Concavity in a coupling for hard-core bosons on a graph of five sites and five bonds

The bonds ⟨ij⟩ are 1–2, 2–3, 2–4, 3–4, 4–5. N bosons, at most one to a site, have H = Σ [V nᵢnⱼ − t(bᵢ†bⱼ + bⱼ†bᵢ)]. Bound the lowest eigenvalue E(V) over the whole range given, and at its midpoint the ground-state mean O of dH/dV, which is Σ nᵢnⱼ.
  (a) N = 3; t = 3 on 2–3, 3–4 and 2 elsewhere; −1 ≤ V ≤ 3
  (b) N = 3; t = 2 on 1–2, 4–5 and 1 elsewhere; −5 ≤ V ≤ 1
  (c) N = 3; t = 1; −5 ≤ V ≤ −3
  (d) N = 3; t = 1; −6 ≤ V ≤ −2

Bounds are rounded outwards (lower ones down, upper ones up). Percentages come from the rounded numbers as printed.

(a) No off-diagonal element is positive, so by Perron–Frobenius some ground state is nonnegative and has every symmetry. Up to the site permutation (1 5)(2 4), the amplitudes (with their weights) are ψ₁ on 11100 (2), ψ₂ on 11010 (2), ψ₃ on 11001 (2), ψ₄ on 10110 (2), ψ₅ on 10101 (1), ψ₆ on 01110 (1). The weight w counts the configurations that share an amplitude. H is symmetric for the squared norm Σ wψ², and ⟨H⟩ = Σ wψ(Hψ)/Σ wψ². On the amplitudes, H acts as
  (Hψ)₁ = 2Vψ₁ − 3ψ₂ − 2ψ₄
  (Hψ)₂ = −3ψ₁ + 2Vψ₂ − 2ψ₃ − 3ψ₄
  (Hψ)₃ = −2ψ₂ + (−2 + V)ψ₃ − 3ψ₅
  (Hψ)₄ = −2ψ₁ − 3ψ₂ + Vψ₄ − 2ψ₅ − 2ψ₆
  (Hψ)₅ = −6ψ₃ − 4ψ₄
  (Hψ)₆ = −4ψ₄ + 3Vψ₆

For any positive ψ, the lowest level is a weighted average of the entry-by-entry ratios Hψ/ψ, as the overlap of ψ with that nonnegative ground state shows. So the least ratio is a lower bound (Barta). Barta's bound at the two ends:
  at V = −1, ψ = (34, 47, 41, 47, 49, 32) gives Hψ = (−303, −419, −364, −418, −434, −284) and E ≥ −419/47 ≥ −8.92
  at V = 3, ψ = (9, 15, 34, 24, 59, 7) gives Hψ = (−39, −77, −173, −123, −300, −33) and E ≥ −77/15 ≥ −5.14
A minimum of linear functions is concave, so in between E lies above the chord through these bounds: E ≥ −7.975 + 0.945V.

The trial state (4, 6, 9, 8, 13, 3) gives
  E ≤ [−272 − 648 − 1242 − 928 − 1118 − 96 + (64 + 144 + 162 + 128 + 27)V]/(32 + 72 + 162 + 128 + 169 + 9) = (−4304 + 525V)/572,
so −7.030 ≤ E(1) ≤ −6.6. The midpoint's ground state is a trial state at both ends, so E(midpoint ± s) ≤ E(midpoint) ± sO. Thus (−5.14 + 6.6)/2 ≤ O ≤ (−6.6 + 8.92)/2, or 0.730 ≤ O ≤ 1.160. Numerically (uncertified) E(1) ≈ −6.612 and O ≈ 0.931, so the range is 46% of |O|.

(b) Now
  (Hψ)₁ = 2Vψ₁ − ψ₂ − ψ₄
  (Hψ)₂ = −ψ₁ + 2Vψ₂ − 2ψ₃ − ψ₄
  (Hψ)₃ = −2ψ₂ + (−1 + V)ψ₃ − ψ₅
  (Hψ)₄ = −ψ₁ − ψ₂ + Vψ₄ − 2ψ₅ − 2ψ₆
  (Hψ)₅ = −2ψ₃ − 4ψ₄
  (Hψ)₆ = −4ψ₄ + 3Vψ₆

Barta's bound at the two ends:
  at V = −5, ψ = (3, 3, 1, 11, 3, 53) gives Hψ = (−44, −46, −15, −173, −46, −839) and E ≥ −839/53 ≥ −15.84
  at V = 1, ψ = (11, 19, 26, 42, 59, 25) gives Hψ = (−39, −67, −97, −156, −220, −93) and E ≥ −97/26 ≥ −3.74
The chord gives E ≥ −5.76 + 2.016V, with its left end kept and its slope rounded down.

The trial state (2, 3, 2, 5, 3, 10) gives
  E ≤ [−32 − 66 − 44 − 310 − 72 − 200 + (16 + 36 + 8 + 50 + 300)V]/(8 + 18 + 8 + 50 + 9 + 100) = (−724 + 410V)/193,
so −9.792 ≤ E(−2) ≤ −8. The ends then give (−3.74 + 8)/3 ≤ O ≤ (−8 + 15.84)/3, or 1.420 ≤ O ≤ 2.614. Numerically E(−2) ≈ −8.010 and O ≈ 2.150, so the range is 56% of |O|.

(c) Now
  (Hψ)₁ = 2Vψ₁ − ψ₂ − ψ₄
  (Hψ)₂ = −ψ₁ + 2Vψ₂ − ψ₃ − ψ₄
  (Hψ)₃ = −ψ₂ + (−1 + V)ψ₃ − ψ₅
  (Hψ)₄ = −ψ₁ − ψ₂ + Vψ₄ − ψ₅ − ψ₆
  (Hψ)₅ = −2ψ₃ − 2ψ₄
  (Hψ)₆ = −2ψ₄ + 3Vψ₆

Barta's bound at the two ends:
  at V = −5, ψ = (2, 2, 1, 6, 1, 56) gives Hψ = (−28, −29, −9, −91, −14, −852) and E ≥ −213/14 ≥ −15.22
  at V = −3, ψ = (3, 3, 1, 6, 2, 30) gives Hψ = (−27, −28, −9, −56, −14, −282) and E ≥ −47/5 = −9.4
The chord gives E ≥ −0.67 + 2.91V.

The trial state (1, 1, 0, 2, 0, 15) gives
  E ≤ [−6 − 6 − 68 − 60 + (4 + 4 + 8 + 675)V]/(2 + 2 + 8 + 225) = (−140 + 691V)/237,
so −12.310 ≤ E(−4) ≤ −12.25. The ends then give (−9.4 + 12.25) ≤ O ≤ (−12.25 + 15.22), or 2.850 ≤ O ≤ 2.970. Numerically E(−4) ≈ −12.268 and O ≈ 2.922, so the range is 4.1% of |O|.

(d) Now
  (Hψ)₁ = 2Vψ₁ − ψ₂ − ψ₄
  (Hψ)₂ = −ψ₁ + 2Vψ₂ − ψ₃ − ψ₄
  (Hψ)₃ = −ψ₂ + (−1 + V)ψ₃ − ψ₅
  (Hψ)₄ = −ψ₁ − ψ₂ + Vψ₄ − ψ₅ − ψ₆
  (Hψ)₅ = −2ψ₃ − 2ψ₄
  (Hψ)₆ = −2ψ₄ + 3Vψ₆

Barta's bound at the two ends:
  at V = −6, ψ = (1, 1, 1, 4, 1, 45) gives Hψ = (−17, −18, −9, −72, −10, −818) and E ≥ −818/45 ≥ −18.18
  at V = −2, ψ = (13, 15, 7, 20, 9, 57) gives Hψ = (−87, −100, −45, −134, −54, −382) and E ≥ −382/57 ≥ −6.71
The chord gives E ≥ −0.975 + 2.8675V.

The trial state (1, 1, 0, 2, 0, 15) gives
  E ≤ [−6 − 6 − 68 − 60 + (4 + 4 + 8 + 675)V]/(2 + 2 + 8 + 225) = (−140 + 691V)/237,
so −12.445 ≤ E(−4) ≤ −12.25. The ends then give (−6.71 + 12.25)/2 ≤ O ≤ (−12.25 + 18.18)/2, or 2.770 ≤ O ≤ 2.965. Numerically E(−4) ≈ −12.268 and O ≈ 2.922, so the range is 6.7% of |O|.